A few dressed operators in place of all of T1 and T2: 10 electrons in 7 orbitals of the molecule CSC=N with its S–C3 bond stretched to 2.80 Å

The molecule C₂H₅NS (SMILES CSC=N, with its heavy atoms numbered from the left), with its S–C3 bond stretched from 1.76 to 2.80 Å. Bond lengths in Å: C3–N 1.24. We keep 10 electrons in 7 delocalized RHF/6-31G orbitals, named by their main parts, and freeze the other 30. Filled in the mean field: 1 = s(S), 2 = sp(N), 3 = π(C3–N), 4 = p(S), 5 = σ(S–C3). Empty: 6 = σ*(S–C3–N), 7 = π*(C3–N).

H = Σ h_pq E_pq + ½ Σ (pq|rs)(E_pq E_rs − δ_qr E_ps), where E_pq = a_p†a_q + b_p†b_q, and a and b annihilate up and down electrons. Our bounds are for this finite model, defined by these rounded integrals, with h_pq = h_qp, (pq|rs) = (qp|rs) = (rs|pq) and all others zero. Repulsion integrals under 12 were replaced by their mean field. All energies are in millihartree.
h11 = −3375, h22 = −3234, h33 = −3082, h44 = −2871, h55 = −2928, h66 = −2914, h77 = −2802, h12 = −3, h15 = −29, h16 = −114, h25 = −28, h26 = −11, h34 = 20, h37 = 119, h47 = −22, h56 = 7
(11|11) = 512, (11|22) = 174, (11|33) = 172, (11|44) = 447, (11|55) = 355, (11|66) = 314, (11|77) = 186, (22|22) = 605, (22|33) = 470, (22|44) = 155, (22|55) = 259, (22|66) = 331, (22|77) = 456, (33|33) = 507, (33|44) = 156, (33|55) = 255, (33|66) = 344, (33|77) = 503, (44|44) = 463, (44|55) = 323, (44|66) = 281, (44|77) = 166, (55|55) = 341, (55|66) = 343, (55|77) = 276, (66|66) = 415, (66|77) = 383, (77|77) = 538
(12|12) = 28, (14|14) = 89, (15|15) = 66, (16|16) = 41, (23|23) = 40, (25|25) = 61, (26|26) = 71, (27|27) = 39, (37|37) = 156, (45|45) = 16, (56|56) = 122, (67|67) = 17
(11|12) = 66, (11|15) = −16, (11|16) = 33, (11|25) = −44, (11|26) = 18, (11|34) = 16, (11|37) = 23, (11|47) = −15, (11|56) = 107, (22|12) = −73, (22|25) = 112, (22|26) = −87, (22|34) = −23, (22|37) = −116, (22|47) = 18, (22|56) = −117, (33|12) = −58, (33|15) = 27, (33|25) = 47, (33|26) = −14, (33|34) = −23, (33|37) = −53, (33|47) = 17, (33|56) = −118, (44|12) = 57, (44|15) = −16, (44|16) = 25, (44|25) = −39, (44|26) = 14, (44|34) = 17, (44|37) = 19, (44|47) = −17, (44|56) = 102, (55|12) = 14, (55|25) = −29, (55|26) = 22, (55|37) = 25, (55|56) = 20, (66|12) = −12, (66|15) = 35, (66|25) = −28, (66|26) = 49, (66|37) = 49, (66|56) = −56, (77|12) = −56, (77|15) = 36, (77|25) = 27, (77|34) = −20, (77|47) = 14, (77|56) = −133
(12|15) = −15, (12|25) = −22, (12|37) = 15, (12|56) = 48, (14|24) = 18, (15|16) = 34, (15|26) = 27, (15|37) = 20, (15|56) = −31, (16|25) = 14, (16|37) = −14, (16|56) = 17, (23|27) = −30, (23|57) = −14, (23|67) = 14, (25|26) = −57, (25|37) = −68, (25|56) = −16, (26|37) = 76, (26|56) = −17, (27|35) = −15, (27|36) = 13, (34|56) = 12, (37|56) = −12, (57|67) = −12

Can we bound the energy E of the lowest singlet to within 0.3 with a few well-chosen sums of cubic operators? The variational 2-RDM (two-electron reduced density matrix) lower bound, or bootstrap, is a semidefinite program. Its unknowns are the one- and two-body moments (expectation values), and it minimizes ⟨H⟩ under conditions that the true state meets. The moments that it finds, the minimizer, need not be those of any state. They can be taken real, and averaged over spin rotations and the changes of orbitals' signs that leave H unchanged. We start with the sum rules ⟨N⟩ = 10, ⟨E_pq N⟩ = 10⟨E_pq⟩ and ⟨S²⟩ = 0, and with ⟨O†O⟩ ≥ 0 for every O that removes two electrons (the P condition), adds two (Q) or moves one (G). The three-index conditions T1 and T2 are large, so we impose them only on a few chosen operators, such as eigenvectors of their matrices at the current minimizer. Each can give a separate inequality, or a row of a small matrix, which covers their combinations too. At each step we try further conditions, shortlist them by their results, and from that list keep the cheapest that meets the target, or else the cheapest that gains at least nine tenths as much as the best.

For orbital 1, say, α1 = a1†a1, β1 = b1†b1, α1′ = 1 − α1, n1 = E11, m1 = 2 − n1, S1 is its spin, and z1 projects on zero occupation. A configuration lists the number of electrons in each orbital. The upper bound comes from a trial state, here the lowest singlet eigenvector, at −18171.501. Its main configurations, with their weights rounded down, are 2222200 88.8%, 2222020 5.4%, 2202202 3.0%, 2112211 1.2%, 2122210 0.20%, 2022220 0.19%. Numbers are computed in floating point unless they are called proved. Proved bounds are rounded outwards. Unproved energies and gains can be off by 1 in their last digit, as we round them so that they add up. Working uses the printed numbers, an expectation value given without working uses the unrounded moments, and a 0 may be a small number rounded.

Step 1. P, Q and G give −18174.707, which leaves a gap of 3.206. We show a few of the moments, rounded, in units of 10⁻⁴. We mostly pick ones that differ a lot from the trial state's, or that a test below depends on.
moment | meaning | trial state | minimizer
n7 | electrons in π*(C3–N) | 829 | 924
m2m5 | holes in sp(N) times holes in σ(S–C3) | 25 | 116
m2n6 | holes in sp(N) times electrons in σ*(S–C3–N) | 278 | 439
m3n7 | holes in π(C3–N) times electrons in π*(C3–N) | 1476 | 1623
n6n7 | electrons in σ*(S–C3–N) times electrons in π*(C3–N) | 255 | 390
E62² | a pair from sp(N) to σ*(S–C3–N) | −874 | −1185
E72E63 | electrons from sp(N) to π*(C3–N) and from π(C3–N) to σ*(S–C3–N) | 453 | 204
Against the trial state, the minimizer changes the terms of H that move no electrons by +6.09. Among the others, it saves most on moving a pair from sp(N) to σ*(S–C3–N) (−2.21), then two electrons from sp(N) and π(C3–N) to σ*(S–C3–N) and π*(C3–N) (−2.08), then a pair from π(C3–N) to π*(C3–N) (−2.04).

Erdahl's T1 condition is ⟨O†O + OO†⟩ ≥ 0 for any sum O of products of three annihilators. The three-body terms cancel. T2 is like T1, but for products of a creator followed by two annihilators.
We count one eigenvector for each spin multiplet, and mark the quartets with a star. T1's lowest eigenvalues are −57, −49, −41, −32, −27, −21, −15, −14, −12, −3.9, −1.4, −1.2. T2's lowest eigenvalues are −86, −83, −74, −72, −67, −62, −60, −58, −56, −55, −53, −51*, −47. The lowest eigenvector of T2 begins 0.34 a6†a6b5 + 0.32 b6†b6b5 − 0.22 a6†b7a3 − 0.22 a2†b5a2 − 0.20 b6†b6b2. These terms carry 35% of its weight, and on their own give ⟨O†O + OO†⟩ = 988, so the small terms are what makes it negative.

To find the numbered tests, we scan thousands of simple three-index inequalities at the minimizer, and pick a few that it breaks, favouring short ones with a large estimated gain.

(1) This tests the spins and occupations of π(C3–N), σ*(S–C3–N) and π*(C3–N) with the T2 operators u = a6†a3a7 and v = b6†a3b7, writing (u,v) for ⟨u†v + vu†⟩.
(u,u) = ⟨α3α6′α7 + α3′α6α7′⟩ = ⟨α7 + α3′α6 − α3′α7 − α6α7⟩ = 462 + 48 − 432 − 77 = 1
(v,v) = ⟨α3β6′β7 + α3′β6β7′⟩ = ⟨β7 + α3′β6 − α3′β7 − β6β7⟩ = 462 + 75 − 380 − 77 = 80
(u,v) = ⟨a6†b7†b6a7⟩ = 42
For O = 3u − v, (O,O) = 9(1) + 80 − 6(42) = −163, which is impossible. The trial state gives 113.

T2′ extends T2 by letting each of its two squares add its own single annihilators, on any of the same orbitals, to O. Three sets in braces give the orbitals for each of O's three factors. Eigenvectors halfway to the trial state are taken at the mean of its moments and the minimizer's. Hastings's perturbative operators are [T, a_p] for empty p and [T†, a_p] for filled p, where T = ½ Σ (pi|qj) E_pi E_qj/(ε_i + ε_j − ε_p − ε_q), over filled i, j and empty p, q, has the double excitations of first-order perturbation theory, and ε is the diagonal of the Fock matrix.
A condition's cost is its number of Lagrange multipliers: one for an equation or inequality, and r(r + 1)/2 for each spin block with r rows, which makes 3724 for P, Q and G. Its gain is the rise in the bound when we add it and solve again.
To search for good orbitals for a type of condition, we estimate the gains of many choices, solve with up to three of the most promising, and list the best. Other candidates may just take the orbitals of a numbered test. In all we solve with 14 conditions, and list 12.
condition | cost | gain
lowest T1 eigenvector | 1 | 0.364
lowest T2 eigenvector | 1 | 0.463
(1) with any coefficients | 3 | 0.134
11 lowest T1 eigenvectors as separate inequalities | 11 | 0.616
11 lowest T2 eigenvectors as separate inequalities | 11 | 0.785
22 lowest T2 eigenvectors as separate inequalities | 22 | 0.934
8 lowest T1 eigenvectors halfway to the trial state as one matrix | 36 | 0.845
11 lowest T1 eigenvectors as one matrix | 66 | 0.767
11 lowest T2 eigenvectors as one matrix | 66 | 1.113
T1 on {2,7}{3,5}{2,3,5,7} | 146 | 0.170
T2′ on the perturbative operators | 210 | 0.079
T2′ on the commutators [H, a_p] | 231 | 0.000
We keep the 11 lowest T2 eigenvectors as one matrix, and the gap falls to 2.093.

Step 2.
moment | meaning | trial state | minimizer
z3 | π(C3–N) empty | 334 | 349
m3m5 | holes in π(C3–N) times holes in σ(S–C3) | 96 | 35
m3n6 | holes in π(C3–N) times electrons in σ*(S–C3–N) | 253 | 202
E73² | a pair from π(C3–N) to π*(C3–N) | −3521 | −3608
E62E73 | electrons from sp(N) to σ*(S–C3–N) and from π(C3–N) to π*(C3–N) | −1999 | −2118

T1's lowest eigenvalues are −16, −12, −12, −8.5, −5.6, −4.8, −3.0, −0.4. T2's lowest eigenvalues are −27, −24, −23, −23, −19, −19, −18, −17, −16, −16, −15, −14*, −14. The lowest eigenvector of T2 begins 0.31 a3†b6a2 − 0.28 a2†a5b3 − 0.28 a7†a6b5 + 0.24 a7†b6a5 − 0.23 a7†b7a7. These terms carry 36% of its weight, and on their own give ⟨O†O + OO†⟩ = 51.

(2) This tests the amplitude for moving a pair from sp(N) to π(C3–N) with the T2 operators u = b3†a3a7, v = b3†a2a6 and w = b2†a3a6.
(u,u) = ⟨α3β3′α7 + α3′β3α7′⟩ = ⟨α3′ − α3′β3′ − α3′α7 + β3′α7⟩ = 416 − 349 − 415 + 354 = 6
(v,v) = ⟨α2β3′α6 + α2′β3α6′⟩ = ⟨α2′ − α2′β3′ − α2′α6 + β3′α6⟩ = 120 − 55 − 111 + 59 = 13
(w,w) = ⟨β2′α3α6 + β2α3′α6′⟩ = ⟨α3′ − β2′α3′ + β2′α6 − α3′α6⟩ = 416 − 55 + 45 − 42 = 364
(u,v) = ⟨a3†a7†a6a2⟩ = −3
(u,w) = ⟨−a7†b2†b3a6⟩ = 47
(v,w) = ⟨−a3†b3†b2a2⟩ = −63
For O = 4u − 3v − w, (O,O) = 16(6) + 9(13) + 364 − 24(−3) − 8(47) + 6(−63) = −105, which is impossible. The trial state gives 233.

We solve with 11 conditions, and list 10.
condition | cost | gain
lowest T1 eigenvector | 1 | 0.042
(2) with any coefficients | 6 | 0.016
8 lowest T1 eigenvectors as separate inequalities | 8 | 0.131
11 lowest T2 eigenvectors as separate inequalities | 11 | 0.373
7 lowest T1 eigenvectors halfway to the trial state as one matrix | 28 | 0.241
8 lowest T1 eigenvectors as one matrix | 36 | 0.212
11 lowest T2 eigenvectors halfway to the trial state as one matrix | 56 | 0.663
11 lowest T2 eigenvectors as one matrix | 66 | 0.488
T2 on {2,3,7}†{7}{2,3,6} | 216 | 0.059
11 lowest T2 eigenvectors in one matrix with those kept | 253 | 0.631
We keep the 11 lowest T2 eigenvectors halfway to the trial state as one matrix, and the gap falls to 1.430.

Step 3.
moment | meaning | trial state | minimizer
n7 | electrons in π*(C3–N) | 829 | 874
m3n7 | holes in π(C3–N) times electrons in π*(C3–N) | 1476 | 1545
n6n7 | electrons in σ*(S–C3–N) times electrons in π*(C3–N) | 255 | 323
E73² | a pair from π(C3–N) to π*(C3–N) | −3521 | −3586
E62E73 | electrons from sp(N) to σ*(S–C3–N) and from π(C3–N) to π*(C3–N) | −1999 | −2124

T1's lowest eigenvalues are −20, −15, −13, −7.8, −5.9, −1.4, −1.1. T2's lowest eigenvalues are −30, −22, −20*, −19, −19, −17, −17, −16*, −16*, −15, −14, −14, −13. The lowest eigenvector of T2 begins 0.55 a5†a7b5 + 0.28 b5†b7b5 − 0.28 a5†b5a3 − 0.27 a5†b7a5 − 0.22 b7†b6b5. These terms carry 58% of its weight, and on their own give ⟨O†O + OO†⟩ = 11.

(3) This tests the amplitude for moving two electrons from sp(N) and π(C3–N) to σ*(S–C3–N) and π*(C3–N) with the T2 operators u = b6†a3a7, v = b7†a2a7 and w = b3†a6a7.
(u,u) = ⟨α3β6′α7 + α3′β6α7′⟩ = ⟨α7 + α3′β6 − α3′α7 − β6α7⟩ = 437 + 79 − 417 − 96 = 3
(v,v) = ⟨α2α7β7′ + α2′α7′β7⟩ = ⟨α7 − α2′α7 + α2′β7 − α7β7⟩ = 437 − 44 + 62 − 365 = 90
(w,w) = ⟨β3′α6α7 + β3α6′α7′⟩ = ⟨1 − β3′ − α6 − α7 + β3′α6 + β3′α7 + α6α7⟩ = 10000 − 421 − 725 − 437 + 79 + 355 + 66 = 8917
(u,v) = ⟨−a3†b7†b6a2⟩ = 20
(u,w) = ⟨−a6†b6†b3a3⟩ = −69
(v,w) = ⟨−a6†b7†b3a2⟩ = 615
For O = 20u − 9v + w, (O,O) = 400(3) + 81(90) + 8917 − 360(20) + 40(−69) − 18(615) = −3623, which is impossible. The trial state gives 2127. Mixing in 3623/5750 ≈ 63% of the trial state would repair it, so alone it can close at most that much of the gap.

condition | cost | gain
lowest T1 eigenvector | 1 | 0.069
(3) alone | 1 | 0.030
7 lowest T1 eigenvectors as separate inequalities | 7 | 0.123
11 lowest T2 eigenvectors as separate inequalities | 11 | 0.257
5 lowest T1 eigenvectors halfway to the trial state as one matrix | 15 | 0.158
7 lowest T1 eigenvectors as one matrix | 28 | 0.154
11 lowest T2 eigenvectors as one matrix | 42 | 0.299
11 lowest T2 eigenvectors halfway to the trial state as one matrix | 42 | 0.343
T1 on {2,7}{3,6}{2,3,5,6,7} | 336 | 0.028
11 lowest T2 eigenvectors in one matrix with those kept | 445 | 0.468
We keep the 11 lowest T2 eigenvectors in one matrix with those kept, and the gap falls to 0.962.

Step 4.
moment | meaning | trial state | minimizer
m3n6 | holes in π(C3–N) times electrons in σ*(S–C3–N) | 253 | 305
m5n7 | holes in σ(S–C3) times electrons in π*(C3–N) | 99 | 148
n6n7 | electrons in σ*(S–C3–N) times electrons in π*(C3–N) | 255 | 318
E62² | a pair from sp(N) to σ*(S–C3–N) | −874 | −959
E73² | a pair from π(C3–N) to π*(C3–N) | −3521 | −3582
Against the trial state, the minimizer changes the terms of H that move no electrons by +2.06. Among the others, it saves most on moving a pair from π(C3–N) to π*(C3–N) (−0.95), then a pair from sp(N) to σ*(S–C3–N) (−0.61), then two electrons from sp(N) and π(C3–N) to σ*(S–C3–N) and π*(C3–N) (−0.39).

T1's lowest eigenvalues are −7.5, −4.0, −2.2, −1.0. T2's lowest eigenvalues are −9.5, −8.8, −8.0, −8.0, −6.9, −6.6*, −6.5, −6.3*, −5.8, −5.4, −5.0, −4.7, −4.4. The lowest eigenvector of T2 begins 0.36 a2†a7b3 + 0.24 a2†b6a5 − 0.23 a6†b6a6 + 0.23 b2†b7b3 − 0.23 a2†b5a5. These terms carry 35% of its weight, and on their own give ⟨O†O + OO†⟩ = 80.

condition | cost | gain
lowest T1 eigenvector | 1 | 0.037
4 lowest T1 eigenvectors as separate inequalities | 4 | 0.040
4 lowest T1 eigenvectors as one matrix | 10 | 0.042
11 lowest T2 eigenvectors as separate inequalities | 11 | 0.100
11 lowest T2 eigenvectors halfway to the trial state as one matrix | 42 | 0.160
11 lowest T2 eigenvectors as one matrix | 48 | 0.152
11 lowest T2 eigenvectors in one matrix with those kept | 762 | 0.265
We keep the 11 lowest T2 eigenvectors in one matrix with those kept, and the gap falls to 0.697.

Step 5.
moment | meaning | trial state | minimizer
m4 | holes in p(S) | 2 | 11
m5n7 | holes in σ(S–C3) times electrons in π*(C3–N) | 99 | 133
S6·S7 | spin correlation of σ*(S–C3–N) and π*(C3–N) | −36 | −43
E65² | a pair from σ(S–C3) to σ*(S–C3–N) | −4561 | −4583
E73² | a pair from π(C3–N) to π*(C3–N) | −3521 | −3555

T1's lowest eigenvalues are −6.0, −3.9, −0.8. T2's lowest eigenvalues are −5.8, −5.5, −5.0, −4.6, −4.1*, −4.1, −3.9*, −3.9, −3.6, −3.5, −3.3, −2.9*, −2.8. The lowest eigenvector of T1 begins 0.87 b7a7b3 − 0.23 b7a7b4 + 0.18 b6a6b3 − 0.17 b7b3a3 − 0.17 b7a6b5. These terms carry 90% of its weight, and on their own give ⟨O†O + OO†⟩ = 43.

condition | cost | gain
lowest T1 eigenvector | 1 | 0.020
lowest T2 eigenvector | 1 | 0.012
3 lowest T1 eigenvectors as separate inequalities | 3 | 0.021
3 lowest T1 eigenvectors as one matrix | 6 | 0.022
11 lowest T2 eigenvectors as separate inequalities | 11 | 0.051
11 lowest T2 eigenvectors as one matrix | 48 | 0.072
11 lowest T2 eigenvectors in one matrix with those kept | 1164 | 0.161
We keep the 11 lowest T2 eigenvectors in one matrix with those kept, and the gap falls to 0.536.

Step 6.
moment | meaning | trial state | minimizer
m3 | holes in π(C3–N) | 808 | 775
n7 | electrons in π*(C3–N) | 829 | 800
S3·S7 | spin correlation of π(C3–N) and π*(C3–N) | −92 | −82
E65² | a pair from σ(S–C3) to σ*(S–C3–N) | −4561 | −4587
E73E26 | electrons from π(C3–N) to π*(C3–N) and from σ*(S–C3–N) to sp(N) | 483 | 453

T1's lowest eigenvalues are −3.8, −3.0, −0.7. T2's lowest eigenvalues are −4.0, −3.9, −3.7*, −3.5, −3.3, −3.2, −2.9, −2.8, −2.7, −2.4, −2.2*, −2.2, −2.2.

condition | cost | gain
lowest T1 eigenvector | 1 | 0.006
lowest T2 eigenvector | 1 | 0.009
3 lowest T1 eigenvectors as separate inequalities | 3 | 0.008
2 lowest T1 eigenvectors halfway to the trial state as one matrix | 3 | 0.009
3 lowest T1 eigenvectors as one matrix | 6 | 0.008
11 lowest T2 eigenvectors as separate inequalities | 11 | 0.051
11 lowest T2 eigenvectors as one matrix | 48 | 0.065
11 lowest T2 eigenvectors in one matrix with those kept | 1651 | 0.127
We keep the 11 lowest T2 eigenvectors in one matrix with those kept, and the gap falls to 0.409.

We stop here, at our limit of six steps.

These six additions cost 4144, and fall short of the target. Leaving out each addition in turn would lose 0.000, 0.000, 0.000, 0.000, 0.000 and 0.127. For comparison, P, Q and G would leave 1.937 with all of T1 at a cost of 6958, or 0.153 with all of T2′ at a cost of 74781.

For the conditions that we kept, the Lagrange multipliers write H as a constant plus terms with nonnegative expectation values (a sum-of-squares certificate, too long to print). Rounding them and the trial state, checking in exact arithmetic and rounding the result outwards proves −18171.911 ≤ E ≤ −18171.501.
Evaluating the certificate in the trial state shows where the remaining gap is, rounded so as to add up: 0.051 in Q, 0.074 in G and 0.284 in step 6's addition. The other conditions have under 0.001 each.